Ground state of 23 particles with the Yukawa repulsion exp(−2r)/r in a 3D harmonic trap

23 identical classical particles move in 3 dimensions, each with the energy U = ρ²/2 at distance ρ from the centre. Each of the 253 pairs adds v = exp(−2r)/r, with r the straight-line distance. Enclose the lowest energy E₀ over all configurations.

Bounds are rounded outwards (lower ones down, upper ones up). Gaps come from the printed bounds.

The tangent in r² at r = 1.59 gives v ≥ 0.080817 − 0.021623r² (rounded outwards). As Σ_pairs r² ≤ 23 Σρ², each particle is left with U − 0.497329ρ² ≥ 0, and E₀ ≥ 20.44.

The best of 600 numerical descents (point group D3h), with its particles grouped by ρ, and with distances and energies from the unrounded positions:
particles | ρ | nearest r | ΣU | Σv within
3 | 0.516 | 0.894 | 0.400 | 0.562
20 | 1.24 to 1.37 | 0.99 to 1.01 | 17.794 | 6.520
Pairs between rows add 3.569. The total, verified and rounded up, gives E₀ ≤ 28.845.

Let K(x, x′) = Σ_m K_m(ρ, ρ′) P_m(cos γ), with Legendre polynomials of the angle γ at the centre. If each K_m is a positive semidefinite form in a few functions of ρ, then Σ_ij K, with i = j included, is a sum of squares. Subtracting it and sharing the one-body terms among the pairs gives E₀ ≥ 253 min [v − 2K(x, x′) + W(x) + W(x′)] with W = [U − K(x, x)]/22. With functions adapted to the trial configuration above, a semidefinite program picks K at sampled positions, and the minimum is then bounded rigorously on small cells, and far out by the growth of U. Its dual, the relaxed optimum, is a pair distribution that no configuration need have. The table gives its (uncertified) particle count and mean ρ in zones cut midway between the rows above. Gaps are relative to 23a|v′(a)| = 9.36, with a = 0.999 the median nearest distance.
functions for m = 0, 1, … | relaxed optimum | lower bound | gap | seconds
3 1 1 1 | 2.1 at 0.6, 20.9 at 1.12 | 23.07 | 62% | 5.3
4 2 2 1 1 1 | 1.03 at 0.28, 21.97 at 1.23 | 27.17 | 18% | 5.0
5 3 2 2 2 1 1 | 2.6 at 0.47, 20.4 at 1.31 | 28.393 | 4.8% | 9.7
6 4 3 3 2 2 2 1 1 1 | 2.9 at 0.51, 20.1 at 1.33 | 28.731 | 1.2% | 12
6 5 4 4 3 3 2 2 2 1 1 1 1 | 2.87 at 0.51, 20.13 at 1.33 | 28.750 | 1.0% | 11

A harmonic costs nothing on a thin shell where its own sum vanishes. On the trial's largest row, the unrounded angles give Σ_ij P_m(cos γ) = 0, 0.05, 0.32, 0.42, 0.14, 3.85, 9.73, 108.67, 10.31, 5.96, 5.9, 7.62 for m = 1 to 12. Of the best kernel's gap of 0.095 (with shares from unrounded values), 39% is the trial's Σ_ij K, led by m = 6 (17%), m = 7 (10%) and m = 4 (8%). Passing from sampled positions to whole cells loses 11%, and the rest is pairs above the minimum.

The number n of particles with ρ < 0.875 is 3 in the trial and 2.87 in the best kernel's relaxed optimum. Once n is fixed, pairs with two, one or no particles there can have separate minima. For n = 3 a new kernel gives 3 × 0.1168018 + 60 × 0.1139029 + 190 × 0.1135396 ≥ 28.757. One more kernel is made for n = 0 to 2 together and one for n = 4 to 23 together (24 s in all), and each n takes the best bound from any kernel, the earlier ones included:
n | E, at least
0 | 28.874
1 | 28.833
2 | 28.779
3 | 28.757
4 | 28.786
5 | 28.829
6 to 23 | 28.874
Bounds above 28.845 rule out all but n = 1 to 5 for a ground state. In all, 28.757 ≤ E₀ ≤ 28.845, a gap of 0.94% against the tangent's 90%.